Ground-state bootstrap of an anharmonic well in a magnetic field

A spinless particle of unit mass and charge moves in ℝ², with ħ = 1, in a uniform field B = 3 across the plane. H = ½(p − A)² + V, with A = ½B(−y, x) and
  V = (x² + y²) − (x² + y²)² − x²y² + 0.25(x² + y²)³ − 0.5(x³ − 3xy²) − 3x².
Bound the ground energy E₀ on both sides.

Bounds, including those on V and trial energies, are rounded outwards (lower ones down, upper ones up). Widths, growth factors and percentages come from the printed numbers, and keep two significant digits.

Expanded,
  H = 0.5p_x² + 0.5p_y² − 1.5xp_y + 1.5yp_x + 0.25x⁶ + 0.75x⁴y² + 0.75x²y⁴ + 0.25y⁶ − x⁴ − 3x²y² − y⁴ − 0.5x³ + 1.5xy² − 0.875x² + 2.125y².
Means are averaged over the symmetry y → −y with complex conjugation. The equations of motion are
  i[H, x] = p_x + 1.5y
  i[H, y] = p_y − 1.5x
  i[H, p_x] = 1.5p_y − 1.5x⁵ − 3x³y² − 1.5xy⁴ + 4x³ + 6xy² + 1.5x² − 1.5y² + 1.75x
  i[H, p_y] = −1.5p_x − 1.5x⁴y − 3x²y³ − 1.5y⁵ + 6x²y + 4y³ − 3xy − 4.25y
and stationarity gives
  O = y: ⟨p_y⟩ − 1.5⟨x⟩ = 0
  O = p_x: 1.5⟨p_y⟩ − 1.5⟨x⁵⟩ − 3⟨x³y²⟩ − 1.5⟨xy⁴⟩ + 4⟨x³⟩ + 6⟨xy²⟩ + 1.5⟨x²⟩ − 1.5⟨y²⟩ + 1.75⟨x⟩ = 0
  O = xy: ⟨xp_y⟩ + ⟨yp_x⟩ − 1.5⟨x²⟩ + 1.5⟨y²⟩ = 0
  O = xp_x: ⟨p_x²⟩ + 1.5⟨xp_y⟩ + 1.5⟨yp_x⟩ − 1.5⟨x⁶⟩ − 3⟨x⁴y²⟩ − 1.5⟨x²y⁴⟩ + 4⟨x⁴⟩ + 6⟨x²y²⟩ + 1.5⟨x³⟩ − 1.5⟨xy²⟩ + 1.75⟨x²⟩ = 0
  O = yp_y: ⟨p_y²⟩ − 1.5⟨xp_y⟩ − 1.5⟨yp_x⟩ − 1.5⟨x⁴y²⟩ − 3⟨x²y⁴⟩ − 1.5⟨y⁶⟩ + 6⟨x²y²⟩ + 4⟨y⁴⟩ − 3⟨xy²⟩ − 4.25⟨y²⟩ = 0
No operator lowers the ground energy, so ⟨O†[H, O]⟩ ≥ 0:
  O = x − iy: −⟨xp_y⟩ + ⟨yp_x⟩ + 1.5⟨x²⟩ + 1.5⟨y²⟩ + 1 ≥ 0
  O = p_x + ip_y: −1.5⟨p_x²⟩ − 1.5⟨p_y²⟩ + 1.5⟨x⁵p_y⟩ − 1.5⟨x⁴yp_x⟩ + 3⟨x³y²p_y⟩ − 3⟨x²y³p_x⟩ + 1.5⟨xy⁴p_y⟩ − 1.5⟨y⁵p_x⟩ − 4⟨x³p_y⟩ + 6⟨x²yp_x⟩ − 6⟨xy²p_y⟩ + 4⟨y³p_x⟩ − 1.5⟨x²p_y⟩ − 3⟨xyp_x⟩ + 1.5⟨y²p_y⟩ − 1.75⟨xp_y⟩ − 4.25⟨yp_x⟩ + 4.5⟨x⁴⟩ + 9⟨x²y²⟩ + 4.5⟨y⁴⟩ − 9⟨x²⟩ − 9⟨y²⟩ + 1.25 ≥ 0
  O = p_x − ip_y: 1.5⟨p_x²⟩ + 1.5⟨p_y²⟩ − 1.5⟨x⁵p_y⟩ + 1.5⟨x⁴yp_x⟩ − 3⟨x³y²p_y⟩ + 3⟨x²y³p_x⟩ − 1.5⟨xy⁴p_y⟩ + 1.5⟨y⁵p_x⟩ + 4⟨x³p_y⟩ − 6⟨x²yp_x⟩ + 6⟨xy²p_y⟩ − 4⟨y³p_x⟩ + 1.5⟨x²p_y⟩ + 3⟨xyp_x⟩ − 1.5⟨y²p_y⟩ + 1.75⟨xp_y⟩ + 4.25⟨yp_x⟩ + 4.5⟨x⁴⟩ + 9⟨x²y²⟩ + 4.5⟨y⁴⟩ − 9⟨x²⟩ − 9⟨y²⟩ + 1.25 ≥ 0
  O = p_x − ix: −⟨p_x²⟩ + 1.5⟨xp_y⟩ − 1.5⟨yp_x⟩ − 1.5⟨x⁶⟩ − 3⟨x⁴y²⟩ − 1.5⟨x²y⁴⟩ + 7.75⟨x⁴⟩ + 10.5⟨x²y²⟩ + 0.75⟨y⁴⟩ + 1.5⟨x³⟩ − 1.5⟨xy²⟩ − 4.25⟨x²⟩ − 3⟨y²⟩ − 1.5⟨x⟩ − 0.375 ≥ 0
  O = p_y − iy: −⟨p_y²⟩ + 1.5⟨xp_y⟩ − 1.5⟨yp_x⟩ − 1.5⟨x⁴y²⟩ − 3⟨x²y⁴⟩ − 1.5⟨y⁶⟩ + 0.75⟨x⁴⟩ + 10.5⟨x²y²⟩ + 7.75⟨y⁴⟩ − 3⟨xy²⟩ − 3⟨x²⟩ − 10.25⟨y²⟩ + 1.5⟨x⟩ + 2.625 ≥ 0
Products of x and p are Weyl-ordered.

The lowest Landau level and V ≥ −12.034, which a sum of squares proves, give E₀ ≥ −10.534.

By themselves, squares O†O with O above weight 3 add nothing, since their leading terms can't cancel. They count in the rows that impose both ⟨O†O⟩ ≥ 0 and ⟨O†[H, O]⟩ ≥ 0. The weights are 1 for x and y and 3 for each momentum. The table has the least and greatest ⟨H⟩ that the constraints allow, for all O up to a weight, from exactly checked semidefinite duals. The width between them is relative to E₀ − min V ≈ 5.11.

constraints | free moments | lower | upper | width | seconds
squares only | 27 | −7.04 | none | — | 0.02
both, weight 3 | 27 | −7.04 | 0.68 | 1.5 | 0.06
both, weight 4 | 48 | −6.9285 | −0.55 | 1.2 | 0.2
both, weight 5 | 76 | −6.924927 | −2.84 | 0.80 | 0.7
both, weight 6 | 106 | −6.92490335 | −3.85 | 0.60 | 3
both, weight 7 | 148 | −6.92490328 | −3.98 | 0.58 | 13
both, weight 8 | 202 | −6.92490328 | −4.00 | 0.57 | 50

A trial state with 46 oscillator states a mode gives E₀ ≤ −6.92490319. With constraints left out at weight 6, and a looser tolerance that alone can cost up to 5×10⁻⁸, each bound's distance from the opposite end of the best interval, [−6.92490328, −6.92490319], grows by the factor in brackets:

restriction | lower | upper
momenta appear in no product | −6.9315 (×41000) | 0.02 (×2.3)
no product of two momenta | −6.92490344 (×1.6) | −3.64 (×1.1)
no O above weight 3 mixes variables | −6.92572 (×5100) | −1.60 (×1.7)
⟨O†[H, O]⟩ ≥ 0 only to weight 5, stationarity kept | −6.92490349 (×1.9) | −3.64 (×1.1)
⟨O†O⟩ only to weight 5 | −6.9249051 (×12) | −3.49 (×1.1)

With ⟨H⟩ at most the trial state's energy, the constraints bound other means, beside uncertified values.

mean of | certified at weight 6 | an optimum with squares only
L = xp_y − yp_x | [4.96587, 4.96588] | 4.96
x² + y² | [3.52123, 3.52124] | 3.53
x | [1.80961, 1.80962] | 1.65
x² − y² | [3.18296, 3.18297] | 3.07
(x² + y²)² | [13.38651, 13.38653] | 13.36

The trial states (x + iy)ᵐ exp(−(x² + y²)/4v) have energies
  m = 0: 0.25/v + 1.25v − 9v² + 12v³ ≤ 0.374 at v = 0.49
  m = 1: 0.5/v − 1.5 + 2.5v − 27v² + 48v³ ≤ −0.502 at v = 0.39
  m = 2: 0.75/v − 3 + 3.75v − 54v² + 120v³ ≤ −1.057 at v = 0.33
  m = 3: 1/v − 4.5 + 5v − 90v² + 240v³ ≤ −1.317 at v = 0.29
  m = 4: 1.25/v − 6 + 6.25v − 135v² + 420v³ ≤ −1.312 at v = 0.25
At B = 0, weight 6 and a trial state put the ground energy in [−7.170179, −7.170177], so the diamagnetic shift is in [0.24527372, 0.24527581]. Keeping the zero-field state adds B²⟨x² + y²⟩/8 ≈ 3.94, which is 1500% above the shift's upper bound. In other fields, at weight 6:

B | E₀ | ⟨xp_y − yp_x⟩
1.5 | [−7.2, −4.0] | [1.98, 2.47]
4.5 | [−6.7, −3.4] | [6.58, 7.53]
6 | [−6.3, −3.0] | [8.9, 10.2]